NH₃⁹⁺ as an irregular planar cluster: a lower bound from the local energy, built term by term

An electron moves around these fixed nuclei, with positions (x, y, z) in bohr:
  1: charge 7 at (0, 0, 0)
  2: charge 1 at (0.18, −0.04, 0)
  3: charge 1 at (0.15, 0.11, 0)
  4: charge 1 at (0.31, 0.01, 0)
E is the ground-state energy. In atomic units, without the constant repulsion between the nuclei, H = −∇²/2 + V, where V is the sum over the nuclei of −(charge)/(distance from the nucleus). Write Δ for ∇².
A variational calculation with many Gaussians gives E ≈ −37.369 (computed). The task is to prove a lower bound without a basis set.

Terms that are alike share a coefficient, and are written as sums:
  Σ is over all the nuclei
  Σ_A is over nucleus 1
  Σ_B is over nucleus 2
  Σ_C is over nucleus 3
  Σ_D is over nucleus 4
  Σ_K is over the pair (2, 3), 0.15 apart
  Σ_L is over the pair (2, 4), 0.14 apart
  Σ_M is over the pair (1, 2), 0.18 apart
  Σ_N is over the pair (1, 3), 0.19 apart
  Σ_O is over the pair (3, 4), 0.19 apart
  Σ_U is over the triple (2, 3, 4)
Inside a sum, a, b and d are the electron's distances from the first, second and third nucleus. So |∇a| = 1 and Δa = 2/a, and c = ∇a·∇b is the cosine of the angle between the directions to the two nuclei. Also r² = x² + y² + z².

The local energy of φ = exp(−S) is
  W = Hφ/φ = V + ΔS/2 − |∇S|²/2.
For any state ψ, integration by parts gives ⟨ψ|H − W|ψ⟩ = ∫|∇ψ − ψ∇φ/φ|²/2 ≥ 0, so E ≥ inf W (Barta's inequality). Here S must be finite inside the region. It may have cusps, but no kink across a surface, which would add a delta function to W. W is concave in the coefficients of S, so optimizing them is a convex problem with one constraint for each configuration, and only a few constraints are active. Adding a multiple of f to S changes W at the rate Δf/2 − ∇S·∇f. It can raise the best bound by at most its coefficient times the sum of these rates, weighted by the active constraints' Lagrange multipliers. Limits are for ε → 0⁺. Where W diverges, the constraint is that its leading coefficient is not negative, and the rates are those of that coefficient. The rates use the printed coefficients. Multipliers and optimized values are only computed. The multipliers add up to 1, apart from those where W diverges, and negligible ones are left out. “Proved” means that W ≥ the bound was verified for all configurations by interval arithmetic on boxes, with 1/r as a coordinate far away, and with each pole bounded through its coefficient. Proved bounds are rounded down, and the gaps and their percentages come from the bounds and E as printed.

Start with S = α Σ_A(a) + β Σ_B(a) + γ Σ_C(a) + δ Σ_D(a), a product of orbitals on all the nuclei. W's poles at the nuclei must not be negative, so α ≥ 7, β ≥ 1, γ ≥ 1 and δ ≥ 1. But far away all the ∇a are parallel, so |∇S|² tends to at least 100, and the best bound is only −50. S needs each cusp only near its own nucleus.

Each new term comes from a scan of simple ones, with additive constants sized from the variational calculation. Every candidate in turn is added, with all the coefficients roughly optimized, and one is picked by how close its bound comes to the computed E, with a penalty for a long formula. The other candidates shown are sampled afterwards, favouring those that gain, but leaving out any that beat it or nearly tie. Pairs of the candidates shown are tried too, though some may be skipped. A pair is kept only if it looks clearly better than those tried that include the term picked and have no tiny coefficient. The search also tries dropping a term that it added earlier, or changing any additive constant in it. These tries are reported only when they are adopted.

Round 1. About 340 candidates are tried for a term ηf, including these:
  f = ln(10 Σ_A(exp(−4a)) + Σ_B(exp(−4a)) + Σ_C(exp(−4a)) + Σ_D(exp(−4a))).
  f = Σ_L(ln(a + b)), Δf = Σ_L(2/(a(a + b)) + 2/(b(a + b)) − 2(1 + c)/(a + b)²).
  f = Σ_A(ln(0.1 + a²)), Δf = Σ_A(6/(0.1 + a²) − 4a²/(0.1 + a²)²).
  f = Σ_A(ln(0.05 + a)), Δf = Σ_A(2/(a(0.05 + a)) − 1/(0.05 + a)²).
  f = Σ_O(ln(0.1 + (a − b)²)), Δf = Σ_O(4(a − b)/(a(0.1 + (a − b)²)) − 4(a − b)/(b(0.1 + (a − b)²)) + 4(1 − c)/(0.1 + (a − b)²) + 8(a − b)²(c − 1)/(0.1 + (a − b)²)²).
  f = Σ_B(√(0.03 + a²)), Δf = Σ_B(3/√(0.03 + a²) − a²/((0.03 + a²)√(0.03 + a²))).
  f = xy/(0.03 + r²), Δf = 8r²xy/(0.03 + r²)³ − 14xy/(0.03 + r²)².
With all the coefficients optimized again:
  f | best η | bound
  ln(10 Σ_A(exp(−4a)) + Σ_B(exp(−4a)) + Σ_C(exp(−4a)) + Σ_D(exp(−4a))) | −1.5 | −38.1
  Σ_L(ln(a + b)) | 0.27 | −48.0
  Σ_A(ln(0.1 + a²)) | no gain (meaning under about 1% of what is left to gain)
  Σ_A(ln(0.05 + a)) | 0.0055 | −49.3
  Σ_O(ln(0.1 + (a − b)²)) | −0.15 | −45.2
  Σ_B(√(0.03 + a²)) | −1.9 | −44.0
  xy/(0.03 + r²) | no gain
Keep ln(10 Σ_A(exp(−4a)) + Σ_B(exp(−4a)) + Σ_C(exp(−4a)) + Σ_D(exp(−4a))), so that S = α Σ_A(a) + β Σ_B(a) + γ Σ_C(a) + δ Σ_D(a) + η ln(10 Σ_A(exp(−4a)) + Σ_B(exp(−4a)) + Σ_C(exp(−4a)) + Σ_D(exp(−4a))).
With η = −1.5, δ = 0.07, γ = 0.16, β = 0.14 and α = 1.8, E ≥ −38.16 is proved, which leaves a gap of 0.79 to the computed E.
At the optimum, the active constraints are:
  (1) (0.073, −0.006, 0.145), 0.16 from nucleus 1: multiplier 0.625
  (2) (−0.078, −0.036, 0.001), 0.086 from nucleus 1: multiplier 0.27
  (3) (0.17, 0.17, 0), 0.063 from nucleus 3: multiplier 0.1
  (4) (0.193, −0.049, 0), 0.016 from nucleus 2: multiplier 0.005

Round 2. About 290 candidates are tried for a term ζf, including these:
  f = Σ_U(abd/(a + b + d)²).
  f = Σ_A(√(0.1 + a²)), Δf = Σ_A(3/√(0.1 + a²) − a²/((0.1 + a²)√(0.1 + a²))).
  f = ln(0.03 Σ_A(exp(−4a)) + Σ_B(exp(−4a)) + Σ_C(exp(−4a)) + Σ_D(exp(−4a))).
  f = ln(Σ(1/(0.2 + a²))), for which, with m for the sum, ∇m = Σ((−2a/(0.2 + a²)²)∇a), Δm = Σ(8a²/(0.2 + a²)³ − 6/(0.2 + a²)²) and Δf = Δm/m − |∇m|²/m².
With all the coefficients optimized again:
  f | rates at (1), (2), (3), (4) | weighted sum | best ζ | bound
  Σ_U(abd/(a + b + d)²) | −0.024, −0.52, 0.78, 9.8 | −0.028 | no gain
  Σ_A(√(0.1 + a²)) | 0.63, 2.3, −1.1, 0.058 | 0.91 | 0.49 | −37.86
  ln(0.03 Σ_A(exp(−4a)) + Σ_B(exp(−4a)) + Σ_C(exp(−4a)) + Σ_D(exp(−4a))) | −2.89, 16.7, −16.3, −114 | 0.50 | no gain
  ln(Σ(1/(0.2 + a²))) | −3.3, 2.9, −3.5, −9.3 | −1.7 | −0.28 | −37.73
Keep ln(Σ(1/(0.2 + a²))), so that S = α Σ_A(a) + β Σ_B(a) + γ Σ_C(a) + δ Σ_D(a) + η ln(10 Σ_A(exp(−4a)) + Σ_B(exp(−4a)) + Σ_C(exp(−4a)) + Σ_D(exp(−4a))) + ζ ln(Σ(1/(0.2 + a²))).
With ζ = −0.28, η = −1.7, δ = −0.13, γ = 0.008, β = 0.03 and α = 0.983, E ≥ −37.75 is proved, which leaves a gap of 0.38.
At the optimum, the active constraints are:
  (1) (0.04, −0.02, 0.2), 0.20 from nucleus 1: multiplier 0.72
  (2) (0.16, 0.04, 0.02), 0.073 from nucleus 3: multiplier 0.15
  (3) (−0.04, −0.01, 0), 0.041 from nucleus 1: multiplier 0.13

Round 3. About 290 candidates are tried for a term κf, including these:
  f = Σ_C(a²/(0.2 + a)), Δf = Σ_C(6/(0.2 + a) − 6a/(0.2 + a)² + 2a²/(0.2 + a)³).
  f = Σ_N(b/(0.5 + a)), Δf = Σ_N(2/(b(0.5 + a)) − 2b/(a(0.5 + a)²) − 2c/(0.5 + a)² + 2b/(0.5 + a)³).
  f = Σ_L(ln(a + b)).
  f = Σ_L(b/(0.2 + a)), Δf = Σ_L(2/(b(0.2 + a)) − 2b/(a(0.2 + a)²) − 2c/(0.2 + a)² + 2b/(0.2 + a)³).
  f = Σ_N(ab/(0.5 + a + b)), Δf = Σ_N(2a/(b(0.5 + a + b)) + 2b/(a(0.5 + a + b)) + 2c/(0.5 + a + b) − 2a(2 + c)/(0.5 + a + b)² − 2b(2 + c)/(0.5 + a + b)² + 4ab(1 + c)/(0.5 + a + b)³).
One more from the sample is left out, because its weighted sum of rates is unreliable.
With all the coefficients optimized again:
  f | rates at (1), (2), (3) | weighted sum | best κ | bound
  Σ_C(a²/(0.2 + a)) | −1.47, 8.48, −1.94 | −0.039 | no gain
  Σ_N(b/(0.5 + a)) | −2.5, 21, −20 | −1.3 | −0.10 | −37.65
  Σ_L(ln(a + b)) | −11.2, 68.5, −20.1 | −0.40 | no gain
  Σ_L(b/(0.2 + a)) | −0.69, 19, −7.0 | 1.4 | 0.0098 | −37.72
  Σ_N(ab/(0.5 + a + b)) | −0.87, 2.4, 4.8 | 0.36 | 0.30 | −37.66
Keep Σ_N(b/(0.5 + a)), so that S = α Σ_A(a) + β Σ_B(a) + γ Σ_C(a) + δ Σ_D(a) + η ln(10 Σ_A(exp(−4a)) + Σ_B(exp(−4a)) + Σ_C(exp(−4a)) + Σ_D(exp(−4a))) + ζ ln(Σ(1/(0.2 + a²))) + κ Σ_N(b/(0.5 + a)).
With κ = −0.1, ζ = −0.23, η = −1.58, δ = −0.14, γ = 0.23, β = 0.11 and α = 1.342, E ≥ −37.66 is proved, which leaves a gap of 0.29.
At the optimum, the active constraints are:
  (1) (0.04, −0.1, 0.21), 0.24 from nucleus 1: multiplier 0.59
  (2) (−0.032, 0.047, 0), 0.057 from nucleus 1: multiplier 0.21
  (3) (0.15, 0.04, 0.06), 0.092 from nucleus 3: multiplier 0.16
  (4) (0.21, −0.05, 0), 0.032 from nucleus 2: multiplier 0.02
  (5) (0.07, 0.02, 0.13), 0.15 from nucleus 1: multiplier 0.02

Round 4. About 290 candidates are tried for a term νf, including these:
  f = ln(Σ(exp(−15a))), for which, with m for the sum, ∇m = Σ((−15 exp(−15a))∇a), Δm = Σ((225 − 30/a) exp(−15a)) and Δf = Δm/m − |∇m|²/m².
  f = Σ_M(ln(0.1 + (a − b)²)), Δf = Σ_M(4(a − b)/(a(0.1 + (a − b)²)) − 4(a − b)/(b(0.1 + (a − b)²)) + 4(1 − c)/(0.1 + (a − b)²) + 8(a − b)²(c − 1)/(0.1 + (a − b)²)²).
  f = Σ_M(a/(0.5 + b)), Δf = Σ_M(2/(a(0.5 + b)) − 2a/(b(0.5 + b)²) − 2c/(0.5 + b)² + 2a/(0.5 + b)³).
  f = Σ_A(1/(0.01 + a²)), Δf = Σ_A(8a²/(0.01 + a²)³ − 6/(0.01 + a²)²).
  f = Σ_M(ln(a + b)), Δf = Σ_M(2/(a(a + b)) + 2/(b(a + b)) − 2(1 + c)/(a + b)²).
With all the coefficients optimized again:
  f | rates at (1), (2), (3), (4), (5) | weighted sum | best ν | bound
  ln(Σ(exp(−15a))) | 64.4, −106, −39.2, −231, 28.5 | 5.4 | 0.0020 | −37.648
  Σ_M(ln(0.1 + (a − b)²)) | 5.9, −32, 6.0, −74, 13 | −3.5 | −0.0088 | −37.629
  Σ_M(a/(0.5 + b)) | −4.4, 13, −3.2, −25, −1.4 | −0.91 | −0.12 | −37.565
  Σ_A(1/(0.01 + a²)) | 940, −6600, 1400, 1000, 1800 | −550 | −0.000023 | −37.643
  Σ_M(ln(a + b)) | −19, 4.0, 14, 59, −8.6 | −7.1 | −0.020 | −37.534
Keep Σ_M(ln(a + b)), so that S = α Σ_A(a) + β Σ_B(a) + γ Σ_C(a) + δ Σ_D(a) + η ln(10 Σ_A(exp(−4a)) + Σ_B(exp(−4a)) + Σ_C(exp(−4a)) + Σ_D(exp(−4a))) + ζ ln(Σ(1/(0.2 + a²))) + κ Σ_N(b/(0.5 + a)) + ν Σ_M(ln(a + b)).
With ν = −0.02, κ = −0.13, ζ = −0.12, η = −1.48, δ = −0.093, γ = 0.344, β = 0.251 and α = 1.752, E ≥ −37.541 is proved, which leaves a gap of 0.17.
At the optimum, the active constraints are:
  (1) (0.08, −0.02, 0.22), 0.23 from nucleus 1: multiplier 0.71
  (2) (−0.024, 0.055, 0), 0.060 from nucleus 1: multiplier 0.17
  (3) (0.04, 0, 0), 0.040 from nucleus 1: multiplier 0.05
  (4) (0.19, 0.14, 0), 0.050 from nucleus 3: multiplier 0.05
  (5) (0.21, −0.05, 0), 0.032 from nucleus 2: multiplier 0.02
  (6) (0.18 + ε, −0.04, 0), on nucleus 2: εW → β − 0.58η + 5.42ν − 1 (to three digits), multiplier 0.44

Round 5. About 290 candidates are tried for a term τf, including these:
  f = Σ_N(1/(0.1 + ab)), Δf = Σ_N(−2a/(b(0.1 + ab)²) − 2b/(a(0.1 + ab)²) − 2c/(0.1 + ab)² + 2a²/(0.1 + ab)³ + 2b²/(0.1 + ab)³ + 4abc/(0.1 + ab)³).
  f = Σ_B(1/(0.1 + a²)), Δf = Σ_B(8a²/(0.1 + a²)³ − 6/(0.1 + a²)²).
  f = y/(0.01 + r²), Δf = 8r²y/(0.01 + r²)³ − 10y/(0.01 + r²)².
  f = Σ_K(ln(a² + b²)), Δf = Σ_K(12/(a² + b²) − 4a²/(a² + b²)² − 4b²/(a² + b²)² − 8abc/(a² + b²)²).
  f = y²/(0.1 + r²)², Δf = 2/(0.1 + r²)² − 28y²/(0.1 + r²)³ + 24r²y²/(0.1 + r²)⁴.
  f = ln(Σ_A(exp(−15a)) + 0.03 Σ_B(exp(−15a)) + Σ_C(exp(−15a)) + Σ_D(exp(−15a))).
  f = y/(0.03 + r²)², Δf = 24r²y/(0.03 + r²)⁴ − 20y/(0.03 + r²)³.
With all the coefficients optimized again:
  f | rates at (1), (2), (3), (4), (5), (6) | weighted sum | best τ | bound
  Σ_N(1/(0.1 + ab)) | 79, −140, −220, −250, 21, 0 | 9.2 | 0.00090 | −37.528
  Σ_B(1/(0.1 + a²)) | 57, 50, −270, −3.1, −250, 0 | 30 | 0.0021 | −37.503
  y/(0.01 + r²) | 3.6, −1400, 17, −19, 26, 0 | −240 | −0.00023 | −37.504
  Σ_K(ln(a² + b²)) | −30, −10, 130, 18, 51, 0 | −15 | −0.00055 | −37.528
  y²/(0.1 + r²)² | 40, −5.0, 97, −33, 31, 0 | 31 | 0.00035 | −37.525
  ln(Σ_A(exp(−15a)) + 0.03 Σ_B(exp(−15a)) + Σ_C(exp(−15a)) + Σ_D(exp(−15a))) | 64, −100, −210, −140, −60, −1.4 | 9.1 | 0.0028 | −37.518
  y/(0.03 + r²)² | −44, −16000, 190, 340, 88, 0 | −2700 | −0.000019 | −37.496
Keep y/(0.03 + r²)², so that S = α Σ_A(a) + β Σ_B(a) + γ Σ_C(a) + δ Σ_D(a) + η ln(10 Σ_A(exp(−4a)) + Σ_B(exp(−4a)) + Σ_C(exp(−4a)) + Σ_D(exp(−4a))) + ζ ln(Σ(1/(0.2 + a²))) + κ Σ_N(b/(0.5 + a)) + ν Σ_M(ln(a + b)) + τy/(0.03 + r²)².
With τ = −0.00002, ν = −0.018, κ = −0.18, ζ = −0.1, η = −1.435, δ = −0.06, γ = 0.432, β = 0.267 and α = 1.872, E ≥ −37.501 is proved, which leaves a gap of 0.13.
At the optimum, the active constraints are:
  (1) (0.07, −0.18, 0.22), 0.28 from nucleus 2: multiplier 0.37
  (2) (0.009, 0.044, 0.121), 0.13 from nucleus 1: multiplier 0.37
  (3) (−0.054, −0.055, 0), 0.077 from nucleus 1: multiplier 0.08
  (4) (0.186, 0.146, 0), 0.051 from nucleus 3: multiplier 0.07
  (5) (0.04, 0, 0), 0.040 from nucleus 1: multiplier 0.07
  (6) (0.21, −0.06, 0), 0.036 from nucleus 2: multiplier 0.04

Round 6. About 280 candidates are tried for a term ξf, including these:
  f = Σ_L((a − b)²/(a + b)²), Δf = Σ_L(4(a − b)/(a(a + b)²) − 4(a − b)/(b(a + b)²) + 4(1 − c)/(a + b)² − 4(a − b)²/(a(a + b)³) − 4(a − b)²/(b(a + b)³) + 12(1 + c)(a − b)²/(a + b)⁴).
  f = Σ_L(a/(0.05 + b)), Δf = Σ_L(2/(a(0.05 + b)) − 2a/(b(0.05 + b)²) − 2c/(0.05 + b)² + 2a/(0.05 + b)³).
  f = Σ_L(ln(0.1 + ab)), Δf = Σ_L(2a/(b(0.1 + ab)) + 2b/(a(0.1 + ab)) + 2c/(0.1 + ab) − a²/(0.1 + ab)² − b²/(0.1 + ab)² − 2abc/(0.1 + ab)²).
  f = Σ_L(ln(0.03 + ab)), Δf = Σ_L(2a/(b(0.03 + ab)) + 2b/(a(0.03 + ab)) + 2c/(0.03 + ab) − a²/(0.03 + ab)² − b²/(0.03 + ab)² − 2abc/(0.03 + ab)²).
With all the coefficients optimized again:
  f | rates at (1), (2), (3), (4), (5), (6) | weighted sum | best ξ | bound
  Σ_L((a − b)²/(a + b)²) | 1.4, 2.0, 1.1, 4.0, −7.2, −31 | −0.12 | no gain
  Σ_L(a/(0.05 + b)) | −5.0, −3.6, −1.8, −16, 21, 130 | 2.2 | 0.0019 | −37.495
  Σ_L(ln(0.1 + ab)) | −10.4, −1.17, −8.92, 8.48, 36.6, 24.3 | −0.87 | −0.0061 | −37.493
  Σ_L(ln(0.03 + ab)) | −20, −7.5, −19, 10, 65, 70 | −3.6 | −0.013 | −37.473
Keep Σ_L(ln(0.03 + ab)), so that S = α Σ_A(a) + β Σ_B(a) + γ Σ_C(a) + δ Σ_D(a) + η ln(10 Σ_A(exp(−4a)) + Σ_B(exp(−4a)) + Σ_C(exp(−4a)) + Σ_D(exp(−4a))) + ζ ln(Σ(1/(0.2 + a²))) + κ Σ_N(b/(0.5 + a)) + ν Σ_M(ln(a + b)) + τy/(0.03 + r²)² + ξ Σ_L(ln(0.03 + ab)).
With ξ = −0.013, τ = −0.00002, ν = −0.016, κ = −0.18, ζ = −0.1, η = −1.444, δ = −0.049, γ = 0.4363, β = 0.311 and α = 1.8312, E ≥ −37.477 is proved, which leaves a gap of 0.11.

In all, S = 1.8312 Σ_A(a) + 0.311 Σ_B(a) + 0.4363 Σ_C(a) − 0.049 Σ_D(a) − 1.444 ln(10 Σ_A(exp(−4a)) + Σ_B(exp(−4a)) + Σ_C(exp(−4a)) + Σ_D(exp(−4a))) − 0.1 ln(Σ(1/(0.2 + a²))) − 0.18 Σ_N(b/(0.5 + a)) − 0.016 Σ_M(ln(a + b)) − 0.00002y/(0.03 + r²)² − 0.013 Σ_L(ln(0.03 + ab))
gives E ≥ −37.477. The gap is 0.29% of the binding energy, −E.